Spectral gap of a quantum graph with 13 vertices and 16 wires

The wires are AB, AC, AJ, BC, BG, CD, CI, DE, DF, EH, HI of length 1; EK, FG, FH, GL, IM of length 3. The Hamiltonian is −d²/dx², with ψ continuous and outgoing slopes that add up to zero at each vertex, so λ₁ = 0. Bound the gap λ₂. Then enclose the next levels.

Bounds are rounded outwards (lower ones down, upper ones up). Percentages and ratios come from the printed bounds.

Cutting AJ, EK, GL or IM disconnects the graph, so rearrangement compares it only with an interval of the same length 26 (Nicaise): λ₂ ≥ π²/676 ≥ 0.0146.

From above, take ψ linear on each wire, with A = 1, B = 2, C = 0, D = −1, E = −3, F = 0, G = 4, H = −2, I = −2, J = 1, K = −6, L = 9, M = −4.

wire | ℓ | ∫ψ′² | ∫ψ | ∫ψ²
AB | 1 | 1 | 3/2 | 7/3
AC | 1 | 1 | 1/2 | 1/3
AJ | 1 | 0 | 1 | 1
BC | 1 | 4 | 1 | 4/3
BG | 1 | 4 | 3 | 28/3
CD | 1 | 1 | −1/2 | 1/3
CI | 1 | 4 | −1 | 4/3
DE | 1 | 4 | −2 | 13/3
DF | 1 | 1 | −1/2 | 1/3
EH | 1 | 1 | −5/2 | 19/3
EK | 3 | 3 | −27/2 | 63
FG | 3 | 16/3 | 6 | 16
FH | 3 | 4/3 | −3 | 4
GL | 3 | 25/3 | 39/2 | 133
HI | 1 | 0 | −2 | 4
IM | 3 | 4/3 | −9 | 28
all | 26 | 121/3 | −3/2 | 275

With its mean removed, λ₂ ≤ (121/3)/(275 − (−3/2)²/26) = 12584/85773 ≤ 0.1468.

On all such functions, ∫ψ′² − 0.144∫ψ² has the diagonal (2.856, 2.856, 3.808, 2.856, 2.093, 1.331, 1.331, 2.093, 2.093, 0.952, 0.1893, 0.1893, 0.1893) and the off-diagonals −1.024 for ℓ = 1 and −0.4053 for ℓ = 3. Of its pivots 2.86, 2.49, 2.66, 2.46, 1.67, 0.796, 0.422, 0.332, −8.16, 0.734, 0.146, 0.026, 0.00025, one is negative, so these functions' gap exceeds 0.144. The rest of a general ψ vanishes at the vertices, adds its energy without a cross term, and costs at least π²/9. By Cauchy–Schwarz, 1/λ₂ ≤ 1/0.144 + 9/π², so λ₂ ≥ 0.1272. Dividing the wires into equal elements, the same two arguments give:

length | nodes | lower | upper | width/upper | time
1 | 23 | 0.1311 | 0.1330 | 1.4% | 2 ms
1/2 | 49 | 0.13142 | 0.13187 | 0.34% | 3 ms
1/4 | 101 | 0.13148 | 0.13160 | 0.091% | 6 ms
1/8 | 205 | 0.131498 | 0.131526 | 0.021% | 30 ms

On a wire of length ℓ, a solution of energy k² is fixed by its end values, which allows an exact count. The number of levels below k² is Σ⌊kℓ/π⌋ plus the number of negative Gaussian pivots of the vertex matrix with diagonal Σ cot kℓ and off-diagonals −1/sin kℓ.

Here every kℓ is below π, so only the pivots count.

k | pivots, A to M | count
0.36263 | 7.91, 6.90, 7.42, 6.84, 4.63, 2.23, 1.22, 1.11, −16.5, 2.09, 0.420, 0.072, 0.00014 | 1
0.36264 | 7.91, 6.90, 7.42, 6.84, 4.63, 2.23, 1.22, 1.11, −16.5, 2.09, 0.420, 0.072, −0.00029 | 2

The count alone gives 0.1315005 ≤ λ₂ ≤ 0.1315078, and its lower bound is 9.0 times the first one.

The same count encloses the next levels, here beside Friedlander's lower bound (nπ/52)² and the levels ((n − 1)π/26)² of an interval, which are no bound in general.

n | Friedlander | interval | lower | upper
3 | 0.0328 | 0.0584 | 0.1860 | 0.1861
4 | 0.0584 | 0.131 | 0.2828 | 0.2829
5 | 0.0912 | 0.234 | 0.4033 | 0.4034
6 | 0.131 | 0.365 | 0.6155 | 0.6156
7 | 0.178 | 0.526 | 1.063 | 1.064
8 | 0.233 | 0.715 | 1.157 | 1.158
9 | 0.295 | 0.934 | 1.439 | 1.440
10 | 0.365 | 1.18 | 1.645 | 1.646
11 | 0.441 | 1.46 | 2.226 | 2.227
12 | 0.525 | 1.77 | 2.467 | 2.468